Cutting an acyclic C₁₄H₁₆ hydrocarbon into fragments: lower bounds in the extended Hubbard model

The molecule is C₁₄H₁₆, with the SMILES C=CC=CC(C=C)=CC=C(C=C)C=C. Its 14 carbons, numbered in that order, have one π orbital each, and the 13 bonds are 1–2–…–7, 8–9–10–11–12, 13–14, 5–8 and 10–13. The Hamiltonian is H = −t Σ hᵢⱼ + U Σ nᵢ↑nᵢ↓ + V Σ (nᵢ − 1)(nⱼ − 1), where hᵢⱼ = Σσ (c†ᵢσ cⱼσ + h.c.) hops along a bond. Here t = 1, U = 4 and V = 1.5 on the bonds, so energies are in units of t.

We bound E₀, the lowest energy of this finite lattice model with 14 π electrons, using interacting pieces of at most five atoms.

Bounds are rounded outwards (lower ones down, upper ones up). Gaps and percentages come from the printed numbers.

From above, the best determinant found, which breaks spin symmetry with |n↑ − n↓| up to 0.72, gives −8.462 and a matrix-product state of bond dimension 200 gives E₀ ≤ −9.891, with a hopping energy of −14.8. For a lower bound, put xᵢ = nᵢ − 1 and qᵢ = xᵢ²/2. Since Σxᵢ = 0, the on-site terms equal 4Σqᵢ. If H is cut into pieces, E₀ is at least the sum of their lowest eigenvalues, each taken over all electron numbers N and spins S (Anderson's bound).

Start with the stars (an atom and its neighbours). A piece that lies inside a larger one is dropped. Each term is shared equally among those of the 10 pieces that contain it. Like pieces share a row.

piece | how many | N, S | energy ≥
−h₁₂ − (1/2)h₂₃ + 4q₁ + 2q₂ + (4/3)q₃ + (3/2)x₁x₂ + (3/4)x₂x₃ | 1 | 3, 1/2 | −1.538
−(1/2)(h₂₃ + h₃₄) + 2q₂ + (4/3)(q₃ + q₄) + (3/4)(x₂x₃ + x₃x₄) | 1 | 3, 1/2 | −0.985
−(1/2)(h₃₄ + h₄₅) + (4/3)(q₃ + q₄) + q₅ + (3/4)(x₃x₄ + x₄x₅) | 3 | 3, 1/2 | −1.096
−(1/2)(h₄₅ + h₅₆ + h₅₈) + (4/3)(q₄ + q₈) + q₅ + 2q₆ + (3/4)(x₄x₅ + x₅x₆ + x₅x₈) | 1 | 4, 1 | −1.336
−(1/2)h₅₆ − h₆₇ + q₅ + 2q₆ + 4q₇ + (3/4)x₅x₆ + (3/2)x₆x₇ | 3 | 3, 1/2 | −1.554
−(1/2)(h₉,₁₀ + h₁₀,₁₁ + h₁₀,₁₃) + (4/3)q₉ + q₁₀ + 2(q₁₁ + q₁₃) + (3/4)(x₉x₁₀ + x₁₀x₁₁ + x₁₀x₁₃) | 1 | 4, 1 | −1.277

So E₀ ≥ −1.538 − 0.985 − 3×1.096 − 1.336 − 3×1.554 − 1.277 = −13.086. The pieces' ground states disagree: ⟨h₂₃⟩ is 0.68 in {1, 2, 3} but 1.11 in {2, 3, 4} (the symmetry-averaged trial state has 0.78), and ⟨q₅⟩ is 0.050 in {5, 6, 7} but 0.224 in {4, 5, 6, 8} (the trial state has 0.168). Moving a little of a term to the piece where it contributes the higher energy raises the sum.

The next table tunes the shares, then adds a free-electron piece that spans the whole graph (its minimum is −Σ|one-electron levels|), and then lets overlapping pieces trade terms Sᵢ·Sⱼ, xᵢxⱼ and longer hops that cancel in the sum.

pieces | how many | atoms in each | equal | tuned | free piece | trades | gap/hopping energy | seconds
bonds | 13 | 2 | −22.36 | −22.10 | −15.23 | −15.23 | 36% | 1.1
stars | 10 | 3–4 | −13.09 | −11.24 | −11.24 | −11.23 | 9.0% | 1.9
connected triples | 14 | 3 | −14.39 | −12.00 | −11.79 | −11.73 | 12% | 2.6
connected sets of four | 17 | 4 | −14.20 | −11.11 | −11.11 | −10.84 | 6.4% | 8.2
bonds with all their neighbours | 9 | 4–5 | −13.49 | −10.92 | −10.92 | −10.61 | 4.9% | 7.2

For the bonds with all their neighbours, the three steps remove 71%, 0% and 9% of the equal shares' gap.

Here is a whole certificate on the bonds with all their neighbours, with the shares from the column “tuned” rounded. One piece is left with no terms. Copies are images under the symmetry (11↔13, 12↔14). A piece's slack is its mean in the symmetry-averaged trial state less its bound.

piece | copies | N, S | energy ≥ | slack
−h₁₂ − 0.95h₂₃ − 0.35h₃₄ + 4q₁ + 3.9q₂ + 3q₃ − 0.55q₄ + 1.5x₁x₂ + 1.45x₂x₃ + 0.4x₃x₄ | 1 | 4, 0 | −1.994 | 0.081
−0.05(h₂₃ + h₄₅) − 0.1h₃₄ + 0.1q₂ + 0.3q₃ + 0.5q₄ − 0.05q₅ + 0.05(x₂x₃ + x₄x₅) + 0.15x₃x₄ | 1 | 4, 0 | −0.166 | 0.031
−0.55h₃₄ − 0.7h₄₅ − 0.15h₅₆ − 0.2h₅₈ + 0.7q₃ + 3.8q₄ + 1.55q₅ + 0.05q₆ + 0.2q₈ + 0.95x₃x₄ + 0.85x₄x₅ + 0.3x₅x₆ + 0.4x₅x₈ | 1 | 4, 0 or 6, 0 | −1.335 | 0.239
−0.2h₄₅ − 0.8h₅₆ − 0.25h₅₈ − h₆₇ + 0.2(q₄ + q₈) + 1.95q₅ + 3.9q₆ + 4q₇ + 0.45(x₄x₅ + x₅x₈) + 1.1x₅x₆ + 1.5x₆x₇ | 1 | 5, 1/2 | −1.825 | 0.101
−0.05(h₄₅ + h₅₆) − 0.3h₅₈ − 0.2h₈₉ + 0.05(q₄ + q₆) + 0.65q₅ + 1.1q₈ + 0.25q₉ + 0.15x₄x₅ + 0.1x₅x₆ + 0.3x₅x₈ + 0.25x₈x₉ | 1 | 5, 1/2 | −0.520 | 0.101
−0.25h₅₈ − 0.8h₈₉ − 0.6h₉,₁₀ − 0.1q₅ + 2.5q₈ + 3.45q₉ + 0.6q₁₀ + 0.35x₅x₈ + 1.25x₈x₉ + 0.7x₉x₁₀ | 1 | 4, 0 | −1.488 | 0.300
−0.2h₉,₁₀ − 0.85h₁₀,₁₁ − 0.15h₁₀,₁₃ − h₁₁,₁₂ + 0.15(q₉ + q₁₃) + 1.7q₁₀ + 3.85q₁₁ + 4q₁₂ + 0.4x₉x₁₀ + 1.15x₁₀x₁₁ + 0.35x₁₀x₁₃ + 1.5x₁₁x₁₂ | 2 | 5, 1/2 | −1.815 | 0.107

So E₀ ≥ −1.994 − 0.166 − 1.335 − 1.825 − 0.520 − 1.488 − 2×1.815 = −10.958. The slacks of all copies add up to 1.067, which is this certificate's gap, and 28% of that lies in the piece on {5, 8, 9, 10}. The best entry in the table of all the cuts gives −10.61 ≤ E₀ ≤ −9.891.